The magnetization curve of the spin-1 Heisenberg bond-alternating chain

Each cell n ∈ ℤ has spins aₙ and bₙ of length 1 (ħ = 1), and

H = H₀ − h Sᶻ_total, with H₀ = Σₙ [−aₙ·bₙ + 2 bₙ·aₙ₊₁].

Bound M, the ground state's Sᶻ per cell, for h ≥ 0.

Bounds on energies, M and h are rounded outwards (lower ones down, upper ones up). Widths come from the printed bounds.

Let e(h) be the ground-state energy per cell. At h = 0.8, the translates of

K = −0.25 a₁·b₁ − 0.75 a₂·b₂ + 1.5 b₁·a₂ + 0.5 b₂·a₃ − 0.55 aᶻ₂ − 0.25 aᶻ₃ − 0.5 bᶻ₁ − 0.3 bᶻ₂

add up to H. The lowest sectors of K begin at −4.377 for total Sᶻ = −1 (45 states), −4.3853 for 0 (51), −4.375 for 1 (45) and −4.193 for 2 (30). So e(0.8) ≥ −4.386.

Below, L ≤ e comes in the same way from clusters of up to seven spins, with optimized weights. These are separate certificates, which are not printed, and L(0.8) = −4.327 improves on the bound from K. A matrix-product state with ⟨H₀⟩ ≤ ε and magnetization m (both rounded safely) gives e ≤ U = ε − hm, rounded up. Reversing all spins shows that M ≥ 0 for h > 0. A ground state at h is a trial state at h′, so (h′ − h)M ≤ U(h) − L(h′), and the best h′ on each side gives the last column. A cluster certificate proves M = 2 for h > 4.001.

h | ε | m | U | L | proved M
0 | −4.289 | 0 | −4.289 | −4.305 | within ±0.048
0.4 | −4.289 | 0 | −4.289 | −4.31 | 0 to 0.095
0.8 | −4.289 | 0 | −4.289 | −4.327 | 0 to 0.20
1.2 | −4.0751 | 0.2033 | −4.319 | −4.368 | 0.01 to 0.44
1.6 | −3.7611 | 0.4277 | −4.4454 | −4.492 | 0.19 to 0.65
2 | −3.3526 | 0.6546 | −4.6618 | −4.704 | 0.42 to 0.87
2.4 | −2.8342 | 0.8899 | −4.9699 | −5.009 | 0.66 to 1.06
2.8 | −2.5622 | 1 | −5.3622 | −5.392 | 0.88 to 1.15
3.2 | −1.9741 | 1.1915 | −5.7869 | −5.822 | 0.98 to 1.41
3.6 | −0.9341 | 1.4968 | −6.3225 | −6.348 | 1.25 to 1.70
4 | 1.00001 | 2 | −6.99999 | −7.00001 | 1.62 to 2
4.4 | 1 | 2 | −7.8 | −7.8 | 2

The trial energy −4.289 exceeds L(1.2) by at most 0.079, so M ≤ 0.079/(1.2 − h) below 1.2. For 0 < h ≤ 0.6, this keeps M within 0 to 0.14. The trial state at h = 0 has, averaged over n, ⟨aₙ·bₙ⟩ = 0.531 and ⟨bₙ·aₙ₊₁⟩ = −1.879.

At h = 0.4, the rows 0 and 0.8 give (−4.305 + 4.289)/0.4 ≤ M ≤ (−4.289 + 4.327)/0.4. That interval depends on the cluster (a run of sites in the order a₁, b₁, a₂, …) as follows. The row a₁…a₃ beats the −4.386 of K on the same cluster, because K has simple weights in place of the optimal ones.

best of up to three clusters of each length, by the sum of both L | L(0) | L(0.8) | M(0.4) | width, as a part of saturation | time
a₁b₁a₂ | −4.459 | −4.502 | 0 to 0.54 | 27% | 0.02 s
b₁…a₃ | −4.459 | −4.459 | 0 to 0.43 | 22% | 0.03 s
a₁…a₃ | −4.338 | −4.369 | 0 to 0.20 | 10% | 0.2 s
a₁…b₃ | −4.316 | −4.346 | 0 to 0.15 | 7.5% | 0.2 s
first table (up to 7 spins) | −4.305 | −4.327 | 0 to 0.095 | 4.8% | 0.8 s

The rounded table can't prove an exactly flat plateau, but it limits how wide one can be. A state of magnetization M has ⟨H₀⟩ ≥ L + hM for every row of the first table. To be a ground state it must lie at or below every trial energy, which is possible only between the fields listed here for chosen values of M.

M | ⟨H₀⟩ ≥ | lowest h | highest h
0 | −4.305 | 0 | (−4.0751 + 4.305)/0.2033 ≤ 1.14
1 | −2.592 | (−2.592 + 3.3526)/(1 − 0.6546) ≥ 2.20 | (−1.9741 + 2.592)/(1.1915 − 1) ≤ 3.23